Weighted clusters for the SU(4) Heisenberg model on the tetragonal lattice, J = (1, 0.2)

SU(4) spins, each with four colours, sit on the infinite tetragonal lattice (square layers in a simple stack). Its 3D cell has one site (A), and A(1,0,0) is A shifted by (1,0,0) cells. Each cell's three bonds form two symmetry classes:
class 1, J₁ = 1: A–A(1,0,0), A–A(0,1,0) (in a layer, making sheets)
class 2, J₂ = 0.2: A–A(0,0,1) (between layers, making chains)
H = Σ J Pᵢⱼ counts each bond once. Pᵢⱼ swaps two sites' colours. Bound the ground-state energy per site, e.

Bounds are rounded outwards (lower ones down, upper ones up). Unless stated otherwise, gaps and percentages come from the printed numbers.

Let p₁, p₂ be the means of ⟨P⟩ over each class. Then e = 2p₁ + 0.2 p₂. The contents of Young diagrams with at most four rows show 4p₁ ≥ −3 on a four-arm star (A, A(1,0,0), A(−1,0,0), A(0,1,0), A(0,−1,0)) and 4p₁ + 2p₂ ≥ −3 on a six-arm star (A, A(1,0,0), A(−1,0,0), A(0,1,0), A(0,−1,0), A(0,0,1), A(0,0,−1)). Multiplying by 0.4 and 0.1 and summing gives e ≥ −1.5000.

Any state bounds e from above. These repeat a unit along the given cell vectors, perhaps with commuting or disjoint gates on top, so that interval arithmetic can evaluate them on the infinite lattice.
optimized unit | repeated by | e ≤
two unentangled spins | (1,1,0) (1,0,1) (0,1,1) | 10⁻⁶
one 8-site cluster | (1,2,0) (1,0,2) (1,−1,−1) | −0.7549
two 8-site clusters joined by eight 2-site gates | (2,−1,2) (1,2,0) (1,−1,−2) | −0.7873

For Anderson's cluster bound, spread one cell's total couplings, 2 for p₁ and 0.2 for p₂, over the matching terms in a cluster, to make an operator W. Averaged over its symmetry copies, ⟨W⟩ = e in the ground state, so e ≥ λ for its lowest eigenvalue λ. The weights can be tuned, and other terms added with weights that cancel over equivalent places, since neither changes that average. These are five of 31 clusters tried with tuned weights, each the best trade-off of bound and simplicity in its size range, except IV, picked as a weaker contrast:
I, a square with one of its 16 neighbours: A, A(1,0,0), A(1,0,1), A(0,0,1), A(−1,0,0)
II, A with its six neighbours: A, A(0,0,1), A(0,0,−1), A(1,0,0), A(−1,0,0), A(0,1,0), A(0,−1,0)
III, A with five of its six neighbours and two further sites: A, A(−1,0,0), A(0,0,1), A(0,0,−1), A(0,1,0), A(0,−1,0), A(−1,1,0), A(−1,−1,0)
IV, a hexagon with two of its 20 neighbours: A, A(1,0,0), A(1,1,0), A(1,1,1), A(0,1,1), A(0,0,1), A(0,1,0), A(1,0,1)
V, A with its six neighbours and two further sites: A, A(−1,0,0), A(0,0,1), A(0,0,−1), A(1,0,0), A(0,1,0), A(0,−1,0), A(−1,1,0), A(−1,−1,0)

The table has certified lower bounds on e, with the number of free weights in brackets. The gap is from a row's best bound to the best trial state's energy, relative to 1.3373, that state's depth below the infinite-temperature energy 0.55.
cluster | sites | bonds by class | equal weights | tuned weights | added pair terms | added three-site terms | gap | seconds
I | 5 | 3+2 | −2.0417 | −2.0384 (3) | −2.0334 (5) | −2.0334 (10) | 93% | 0.2
II | 7 | 4+2 | −1.4689 | none free | none free | none free | 51% | 0.1
III | 8 | 7+2 | −1.4797 | −1.4441 (3) | −1.4377 (6) | −1.4357 (16) | 48% | 1
IV | 8 | 8+4 | −1.9607 | none free | none free | none free | 88% | 0.1
V | 9 | 8+2 | −1.3950 | −1.2869 (4) | −1.2570 (11) | not run | 35% | 1
On V, tuned weights close 18% of the gap from −1.3950 and added pair terms 4.9%. The 7 sites of II beat the 8 of IV by 0.4918.

Number the sites of V from 1 to 9. Each row's terms share its weight evenly.
for | terms | equal weight | mean in a ground state of that W | tuned weight
p₁ | 1–2 | 0.25 | −0.094 | 0.511
p₁ | 1–5 | 0.25 | −0.947 | 0.319
p₁ | 1–6, 1–7 | 0.5 | −0.405 | 0.594
p₁ | 2–8, 2–9 | 0.5 | −0.892 | 0.353
p₁ | 6–8, 7–9 | 0.5 | −0.791 | 0.223
p₂ | 1–3, 1–4 | 0.2 | −0.452 | 0.2
Equal weights let p₁ be −0.947 on 1–5 but −0.094 on the equivalent 1–2. Tuning gives these two terms the weights 0.32 and 0.51, and both means become −0.646 in a mixture of the tuned W's lowest states. For the Young diagrams [5,2,1,1], [4,3,1,1], [4,2,2,1], [3,3,2,1], [3,2,2,2], W's lowest levels are −1.2869, −1.2869, −1.2867, −1.2813, −1.2733, and no other sector goes below the least of them. With these rounded weights, interval Cholesky factorization proves W ≥ −1.2869, so e ≥ −1.2869.

That optimum still tells apart operators that the lattice makes equivalent. Added terms equalize the sets (a), (b) and (c) in turn, each the best of up to four tried, using five of the seven further free weights.
set | added terms | mean just before its turn | weight
(a) | P on 1–8, 1–9 | 0.028 | 0.18
(a) | P on 2–6, 2–7 | −0.105 | −0.06
(a) | P on 5–6, 5–7 | −0.372 | −0.12
(b) | P on 5–8, 5–9 | 0.389 | −0.04
(b) | P on 6–9, 7–8 | 0.583 | 0.04
(c) | P on 2–3, 2–4 | 0.280 | −0.01
(c) | P on 3–5, 4–5 | 0.558 | 0
(c) | P on 3–6, 3–7, 4–6, 4–7 | 0.404 | 0.01
The six earlier weights are now 0.39, 0.42, 0.8, 0.23, 0.16, 0.2. With this rounding, W ≥ −1.2575, so e ≥ −1.2575, a gain of 0.0294. With unrounded weights, the three steps bring 82.2%, 14.4% and 3.4% of the gain. The table's −1.2570 comes from a separate certificate, with all eleven free weights tuned to seven decimals.

The best lower bound is the table's entry for V with added pair terms, whose certificate isn't printed. So −1.2570 ≤ e ≤ −0.7873, which is 0.7873 to 1.2570 below the unentangled state's 0. Diagonalizing 8 sites with periods (1,2,0) (1,0,2) (1,−1,−1) gives an uncertified −1.3395, which the lower bound rules out for the infinite lattice.
uncertified mean | optimum of cluster V | best trial state | difference × coefficient in e
p₁ | −0.6347 | −0.4131 | 0.4432
p₂ | 0.0624 | 0.1945 | 0.0264
The last column adds up to 0.4696, which differs from cluster V's gap of 0.4697 owing to rounding.

Retuning cluster III, without added terms, at other values of J₂ gives these bounds, beside its uncertified means:
J₂ | e ≥ | p₁ | p₂
−0.4 | −1.6770 | −0.70 | 0.67
−0.2 | −1.5533 | −0.72 | 0.55
0 | −1.4667 | −0.73 | 0.27
0.4 | −1.4683 | −0.69 | −0.20
0.6 | −1.5315 | −0.63 | −0.45
1 | −1.7642 | −0.55 | −0.67